Local-energy lower bounds in the M = 0⁺ sector of charges −2, −1, +3 with masses 1, 4, 2 in a plane

Particles 1, 2 and 3 have charges −2, −1, +3 and masses 1, 4, 2, and move in a continuous plane, with 1/r potentials. With ħ = 1,
H = p₁²/2 + p₂²/8 + p₃²/4 − 6/r₁ − 3/r₂ + 2/r₁₂,
where r₁ and r₂ are measured from particle 3 and p₃ = −p₁ − p₂.
The M = 0⁺ sector has angular momentum 0 and even parity under reflection. Its continuum starts at E∞ = −48, the 1s energy of the pair (1, 3), whose reduced mass is 2/3. Bound the bottom E₁ of its spectrum from below without knowing any higher level, with gaps relative to the binding energy B = E∞ − E₁.

Bounds and the final range are rounded outwards (lower ends down, upper ends up). Gaps come from the printed numbers.

Barta's inequality. Take φ = exp(−S), which needn't be normalizable. Writing ψ = φf gives ⟨H⟩ = ∫ |φ|² Σᵢ|∇ᵢf|²/(2mᵢ) + ⟨Hφ/φ⟩, so E₁ is at least the infimum of the local energy Hφ/φ = V + Σᵢ(ΔᵢS − |∇ᵢS|²)/(2mᵢ). The poles of the potential V cancel if S's slope in each distance is exactly that pair's reduced mass times its attraction, divided by ½ (in a plane), here (2/3) × 6/0.5, (4/3) × 3/0.5 and −0.8 × 2/0.5. That gives S₀ = 8r₁ + 8r₂ − 3.2r₁₂ and, with θᵢ the angle at particle i,
Hφ/φ = −78.4 + 25.6 cos θ₁ + 6.4 cos θ₂ − 32 cos θ₃.
This is least on a straight line, since a stationary triangle would need all three cosines' coefficients to share a strict sign. With particle 1, 2 or 3 in the middle it is −129.6, −91.2 or −14.4, so E₁ ≥ −129.6. Dropping the repulsion and p₃² gives −144, which is worse. From above, 126 Hylleraas terms give E₁ ≤ −56.13, which sets the scale B ≈ 8.13.

Cubic corrections. Take S = S₀ + P/(ℓ² + r₁² + r₂²) with ℓ = 0.3, where the cubic P leaves those slopes unchanged wherever two particles meet. Hφ/φ is concave in P, so the best P solves a convex problem. Its terms were dropped one at a time, always the one least missed on a sample of triangles. The table admits them in the reverse order, and gives the best bound so far:
term added | E₁ ≥ | gap/B
r₁₂² | −129.6 | 9.0
r₂(r₁² − r₁₂²) | −102.5 | 5.7
r₁³ | −93.8 | 4.6
r₁₂³ | −93.3 | 4.6
r₂³ | −92 | 4.4
r₁(r₂² − r₁₂²) | −91.3 | 4.3
[r₁r₂(r₁ + r₂ − r₁₂) + r₁₂(r₁² + r₂²)/2] | −86.7 | 3.8
r₁² | −85.9 | 3.7
r₁₂(r₁² − r₂²) | −84 | 3.4
r₂² | −84 | 3.4
With all the terms, ℓ = 0.03 gives −97.4, ℓ = 0.06 gives −91.2, ℓ = 0.1 gives −87 and ℓ = 0.8 gives −98.9.

Certificates. Clearing denominators turns Hφ/φ − E into a polynomial of degree 11, and its Bernstein coefficients are checked to be nonnegative on boxes of size and shape that cover all triangles, however large. With P's coefficients rounded, which can cost a little,
P = r₁₂² − 3r₂(r₁² − r₁₂²) proves E₁ ≥ −102.8;
P = 1.5r₁₂² − 1.8r₁³ − 1.4r₂(r₁² − r₁₂²) proves E₁ ≥ −95.3;
P = 0.64r₁² + 1.4r₁₂² − 4.8r₁³ − 6.3r₂³ − 3.1r₁₂³ − 4.9r₁(r₂² − r₁₂²) − 2.8r₂(r₁² − r₁₂²) − 4r₁₂(r₁² − r₂²) + 4.4[r₁r₂(r₁ + r₂ − r₁₂) + r₁₂(r₁² + r₂²)/2] proves E₁ ≥ −85.2. On a few triangles, the local energy of S₀ compares as follows with that for the last P, whose three parts use the unrounded slopes:
r₁, r₂, r₁₂ | Hφ/φ for S₀ | S's three slopes | V | terms linear in S | quadratic term | Hφ/φ
0.1, 0.2, 0.2 | −74 | 7.28, 5.18, 2.16 | −65 | 56 | −64 | −73
0.1, 0.2, 0.3 | −14 | 7.35, 6.05, 2.34 | −68 | 46 | −56 | −78
0.1, 0.5, 0.6 | −14 | 7.87, 2.98, 2.26 | −62.667 | 51.284 | −60.756 | −72.139
0.2, 0.1, 0.1 | −91 | 5.66, 7.42, −0.764 | −40 | 33 | −63 | −70
0.3, 0.4, 0.5 | −58 | 3.98, 4.38, 2.59 | −23.5 | −3.3 | −31.7 | −58.5
0.4, 0.5, 0.1 | −130 | 7.48, 2.93, −0.718 | −1 | 26 | −61 | −36
0.5, 0.2, 0.4 | −78 | 1.42, 8.74, 0.479 | −22.0 | 14.2 | −34.7 | −42.5
0.6, 0.8, 1 | −58 | 3.41, 4.99, 1.45 | −12 | −4 | −24 | −40

What holds the cubic bound down at ℓ = 0.3. The dual optimum (uncertified) is a distribution over the triangles where Hφ/φ is least. Each row merges nearby triangles and shows the heaviest:
weight | r₁, r₂, r₁₂
37% | 0.119, 0.242, 0.317
34% | 0.0633, 0.0633, ≈ 0 (flat)
9% | 0.140, 0.005, 0.135 (flat)
8% | infinitely large, as 1.00 : 1.00 : ≈ 0 (flat)
8% | infinitely large, as ≈ 0 : 1.00 : 1.00 (flat)
4% | ≈ 0, 0.185, 0.185 (flat)
< 1% | all others

Higher degrees. Take S = S₀ + P/(ℓ² + r₁² + r₂²)ⁿ, with P of degree 2n + 1 and ℓ from a coarse scan:
n | coefficients | ℓ | E₁ ≥ | gap/B | seconds
1 | 10 | 0.3 | −84 | 3.4 | 0.8
2 | 40 | 0.2 | −60.6 | 0.55 | 3
3 | 98 | 0.1 | −57.19 | 0.13 | 20
So −57.19 ≤ E₁ ≤ −56.13. The binding energy lies between 8.13 and 9.19.